A sum of squares for six Pauli strings on two qubits

Each site has a spin ½ with Pauli matrices X, Y, Z, and a string is a product of these. Enclose the lowest eigenvalue E₀ of
  (a) H = 2Z₂ − 2X₁Z₂ − 2Z₁Z₂ − Y₁Z₂ + 2X₁Y₂ + 2Z₁Y₂
  (b) H = Z₂ − 3X₁Z₂ − 2Z₁Z₂ + 2Y₁Z₂ + 4X₁Y₂ − 2Z₁Y₂
  (c) H = −3Z₂ + X₁Z₂ + 3Z₁Z₂ − 3Y₁Z₂ − 2X₁Y₂ − 3Z₁Y₂

Bounds are rounded outwards (lower ones down, upper ones up). Unless stated otherwise, percentages come from the rounded numbers as printed.

(a) Giving each term its own lowest eigenvalue, E₀ ≥ −11. The aim is to write the energy as a constant plus squares A†A, whose means cannot be negative. In A†A, two strings with real coefficients leave a cross term only if they commute, and a relative factor i reverses that. Take
  A₁ = (3 − i)X₁Z₂ + (−3 − i)Z₁Z₂ + 6iY₁Y₂ − 8Y₁X₂
    A₁†A₁ = 120 − 12Y₁ − 12Z₁X₂ + 48Z₁Y₂ + 12X₁X₂ + 48X₁Y₂ + 96Z₂
  A₂ = 5 − 8Z₁Z₂ + 4Z₁Y₂ − 2iX₁ + 5iY₁ − iX₁Y₂ − X₁X₂
    A₂†A₂ = 136 − 80Z₁Z₂ + 40Z₁Y₂ + 8Y₁ + 40X₁Y₂ − 10X₁X₂ − 40Y₁Z₂ − 80X₁Z₂ + 4Y₂ + 10Z₁X₂ − 2Z₂
Let W = 5A₁†A₁ + 6A₂†A₂, and compare it with the energy term by term:
operator | coefficient in W | in 240H
Z₂ | 5·96 + 6·(−2) = 468 | 480
X₁Z₂ | 6·(−80) = −480 | −480
Z₁Z₂ | 6·(−80) = −480 | −480
Y₁Z₂ | 6·(−40) = −240 | −240
X₁Y₂ | 5·48 + 6·40 = 480 | 480
Z₁Y₂ | 5·48 + 6·40 = 480 | 480
Y₁ | 5·(−12) + 6·8 = −12 | 0
Z₁X₂ | 5·(−12) + 6·10 = 0 | 0
X₁X₂ | 5·12 + 6·(−10) = 0 | 0
Y₂ | 6·4 = 24 | 0
1 | 5·120 + 6·136 = 1416 | 0
So 240H = W − 1416 + 12Z₂ + 12Y₁ − 24Y₂. As ⟨W⟩ ≥ 0 and no string's mean exceeds 1 in size, E₀ ≥ (−1416 − 12 − 12 − 24)/240 = −61/10 = −6.1.

For an upper bound, take the state (unnormalized, with Z = 1 on ↑):
  (1 − i)|↑↑⟩ + (3 − 2i)|↑↓⟩ + (1 + 2i)|↓↑⟩ − 7|↓↓⟩ on sites 1 and 2, with ⟨Z₂⟩ = −55/69, ⟨X₁Y₂⟩ = −10/23, ⟨X₁Z₂⟩ = 40/69, ⟨Y₁Z₂⟩ = 34/69, ⟨Z₁Y₂⟩ = −26/69, ⟨Z₁Z₂⟩ = 11/23
This gives ⟨H⟩ = 2·(−55/69) − 2·(40/69) − 2·(11/23) − 34/69 + 2·(−10/23) + 2·(−26/69) = −134/23 ≤ −5.8260.

Hence −6.1 ≤ E₀ ≤ −5.8260, a gap of 4.7% of the trial energy's depth below the spectrum's mean (at 0). Numerically (uncertified) E₀ ≈ −5.8538, so the lower bound has 90% of the slack. Of the unrounded lower bound's slack in the ground state, in shares rounded to add up, the squares in turn hold 11%, 47%, and the leftover terms 42%.

(b) Term by term, E₀ ≥ −14. Take
  A₁ = X₁Z₂ − 5Y₂ + 12iX₁X₂ + 6iZ₁Y₂ + 8iY₁Y₂
    A₁†A₁ = 270 − 24Y₂ − 120X₁Z₂ + 144Y₁Z₂ − 192Z₁Z₂
  A₂ = 2 + 9Z₂ + 3Y₂ − 8iX₁X₂ + 4iZ₁X₂
    A₂†A₂ = 174 + 36Z₂ + 12Y₂ + 144X₁Y₂ − 72Z₁Y₂ − 48X₁Z₂ + 24Z₁Z₂
Let W = A₁†A₁ + 2A₂†A₂:
operator | in W | in 72H
Z₂ | 2·36 = 72 | 72
X₁Z₂ | −120 + 2·(−48) = −216 | −216
Z₁Z₂ | −192 + 2·24 = −144 | −144
Y₁Z₂ | 144 | 144
X₁Y₂ | 2·144 = 288 | 288
Z₁Y₂ | 2·(−72) = −144 | −144
Y₂ | −24 + 2·12 = 0 | 0
1 | 270 + 2·174 = 618 | 0
So 72H = W − 618. As ⟨W⟩ ≥ 0, E₀ ≥ −103/12 ≥ −8.5834.

For an upper bound, take the state:
  6i|↑↑⟩ + (−3 − 2i)|↑↓⟩ + (2 + 2i)|↓↑⟩ + 7|↓↓⟩ on sites 1 and 2, with ⟨Z₂⟩ = −9/53, ⟨X₁Y₂⟩ = −40/53, ⟨X₁Z₂⟩ = 33/53, ⟨Y₁Z₂⟩ = −26/53, ⟨Z₁Y₂⟩ = ⟨Z₁Z₂⟩ = 32/53
This gives ⟨H⟩ = −9/53 − 3·(33/53) − 2·(32/53) + 2·(−26/53) + 4·(−40/53) − 2·(32/53) = −448/53 ≤ −8.4528.

Hence −8.5834 ≤ E₀ ≤ −8.4528, a gap of 1.5% of the trial energy's depth below the spectrum's mean (at 0). Numerically E₀ ≈ −8.4991, so the lower bound has 65% of the slack. The squares hold 59%, 41%.

(c) Term by term, E₀ ≥ −15. Take
  A₁ = 6 − 12Z₁Y₂ − 3iX₁ + 5iY₁ + 9iZ₁X₂
    A₁†A₁ = 295 − 144Z₁Y₂ − 72Y₁Y₂ − 120X₁Y₂ − 216Z₂
  A₂ = 3Y₁ + 6Y₂ − 9iY₁X₂ − 6iX₁Y₂ + 2iZ₁Y₂
    A₂†A₂ = 166 + 36Y₁Y₂ − 36Z₁Y₂ − 12X₁Y₂ − 108Y₁Z₂ + 108Z₁Z₂ + 36X₁Z₂
Let W = A₁†A₁ + 2A₂†A₂:
operator | in W | in 72H
Z₂ | −216 | −216
X₁Z₂ | 2·36 = 72 | 72
Z₁Z₂ | 2·108 = 216 | 216
Y₁Z₂ | 2·(−108) = −216 | −216
X₁Y₂ | −120 + 2·(−12) = −144 | −144
Z₁Y₂ | −144 + 2·(−36) = −216 | −216
Y₁Y₂ | −72 + 2·36 = 0 | 0
1 | 295 + 2·166 = 627 | 0
So 72H = W − 627. Thus E₀ ≥ −209/24 ≥ −8.7084.

For an upper bound, take the state:
  (1 + 3i)|↑↑⟩ + (−2 − i)|↑↓⟩ − 7|↓↑⟩ + (−1 + 2i)|↓↓⟩ on sites 1 and 2, with ⟨Z₂⟩ = 49/69, ⟨X₁Y₂⟩ = 8/23, ⟨X₁Z₂⟩ = −14/69, ⟨Y₁Z₂⟩ = 52/69, ⟨Z₁Y₂⟩ = 38/69, ⟨Z₁Z₂⟩ = −13/23
This gives ⟨H⟩ = −3·(49/69) − 14/69 + 3·(−13/23) − 3·(52/69) − 2·(8/23) − 3·(38/69) = −596/69 ≤ −8.6376.

Hence −8.7084 ≤ E₀ ≤ −8.6376, a gap of 0.82% of the trial energy's depth below the spectrum's mean (at 0). Numerically E₀ ≈ −8.6872, so the upper bound has 70% of the slack. The squares hold 14%, 86%.